Eight quantum particles joined as the complete multipartite graph K(2, 3, 3): bounds from springs

Eight distinguishable particles of mass 1, except that number 8 has mass 10, move in the three-dimensional continuum at zero total momentum. They are bonded along 13, 14, 15, 16, 17, 18, 23, 24, 25, 26, 27, 28, 36, 37, 38, 46, 47, 48, 56, 57, 58, and H = Σpᵢ²/2mᵢ + Σ_bonds v(r), with ħ = 1. Bound the ground-state energy E for v = −1/√r and v = r³.

Bounds are rounded outwards (lower ones down, upper ones up), and the constants in their formulas in the safe direction. Percentages come from the printed numbers.

If the kinetic energy is at least Σap², with each p conjugate to its bond, then E is at least the sum of the lowest levels e(a) of ap² + v. The naive split divides each particle's 1/2m equally among its bonds. Any springs kr²/2 on the bonds give a split that wastes nothing: if their ground state has ⟨r²⟩ = (3/2)D on a bond, then a = kD²/2 and p = Σₗ⟨rₗ·r⟩pₗ/⟨r²⟩ (optimized Hall–Post). In the tables D, a and e are rounded down in turn, and sums count each bond of a row. For k = 1 the normal modes' z = ω² solve (z − 5)³(z − 6)(z − 8)(2z² − 17z + 17) = 0, and are 1.16, 5, 5, 5, 6, 7.34, 8, so Σω = ΣD ≈ 15.77.
bonds | naive a | D | a
13, 14, 15, 23, 24, 25 | 1/12 + 1/10 = 11/60 | 0.79689 | 0.31751
16, 17, 26, 27 | 1/12 + 1/10 = 11/60 | 0.79572 | 0.31658
18, 28 | 1/12 + 1/100 = 7/75 | 0.54346 | 0.14767
36, 37, 46, 47, 56, 57 | 1/10 + 1/10 = 1/5 | 0.83081 | 0.34512
38, 48, 58 | 1/10 + 1/100 = 11/100 | 0.57855 | 0.16736

For v = −1/√r, scaling gives e(a) ≥ −0.438042/a^(1/3). The best springs obey k ∝ 1/D^(5/4), solved by iteration (0.08 s) and rounded.
bond | naive e | e at k = 1 | tuned k | D | a | e
13 (×6) | −0.772 | −0.6421 | 0.55 | 1.0298 | 0.2916 | −0.6606
16 (×4) | −0.772 | −0.6428 | 0.52 | 1.0781 | 0.3021 | −0.6529
18 (×2) | −0.966 | −0.8288 | 1 | 0.6370 | 0.2028 | −0.7456
36 (×6) | −0.750 | −0.6245 | 0.49 | 1.1333 | 0.3146 | −0.6441
38 (×3) | −0.915 | −0.7949 | 0.9 | 0.6934 | 0.2163 | −0.7298
Summing over bonds gives E ≥ −16.897 (naive), −14.2131 (k = 1) and −14.1204 (tuned k). Parabolas α + 0.182 kr²/2 that touch v lie above it, so envelope theory gives Σα + (3/2)Σω ≤ −19.376 + 18.180 × √0.182, and E ≤ −11.620. A Gaussian with variances sD has ⟨H⟩ ≤ 4.5449/s − 18.252/s^(1/4), so E ≤ −13.707 at s = 0.995. Write it as exp(−ρ²/4s). Any function of this hyperradius ρ sees at most −0.86570∇² − 38.480/√ρ in 21 dimensions, the operator that reproduces those terms, so E ≤ −13.771.
Thus −14.1204 ≤ E ≤ −13.771. Relative to the best upper bound, the three splits fall short by 23%, 3.2% and 2.5%, and the envelope misses by 16%. Tuning the springs closes 21% of the gap left at k = 1.

For v = r³, scaling gives e(a) ≥ 3.45056 a^(3/5). The best springs obey k ∝ √D, solved by iteration (0.08 s) and rounded.
bond | naive e | e at k = 1 | tuned k | D | a | e
13 (×6) | 1.246 | 1.73358 | 0.98 | 0.81289 | 0.32378 | 1.75404
16 (×4) | 1.246 | 1.73053 | 0.98 | 0.80557 | 0.31798 | 1.73511
18 (×2) | 0.831 | 1.09512 | 0.83 | 0.57114 | 0.13537 | 1.03944
36 (×6) | 1.313 | 1.82251 | 1 | 0.83915 | 0.35208 | 1.84448
38 (×3) | 0.917 | 1.18053 | 0.85 | 0.60509 | 0.15560 | 1.13004
Summing over bonds gives E ≥ 24.751 (naive), 33.99049 (k = 1) and 34.00056 (tuned k). Parabolas α + 2.64 kr²/2 that touch v lie below it, so envelope theory gives Σα + (3/2)Σω ≥ −6.269 + 23.195 × √2.64, and E ≥ 31.418. A Gaussian with variances sD has ⟨H⟩ ≤ 5.7989/s + 90.495 s^(3/2), so E ≤ 34.115 at s = 0.283. Functions of its hyperradius see at most −1.1046∇² + 0.90837 ρ³ in 21 dimensions, so E ≤ 34.091.
Thus 34.00056 ≤ E ≤ 34.091. Relative to the best upper bound, the three splits fall short by 27%, 0.29% and 0.27%, and the envelope misses by 7.8%. Tuning the springs closes 10% of the gap left at k = 1.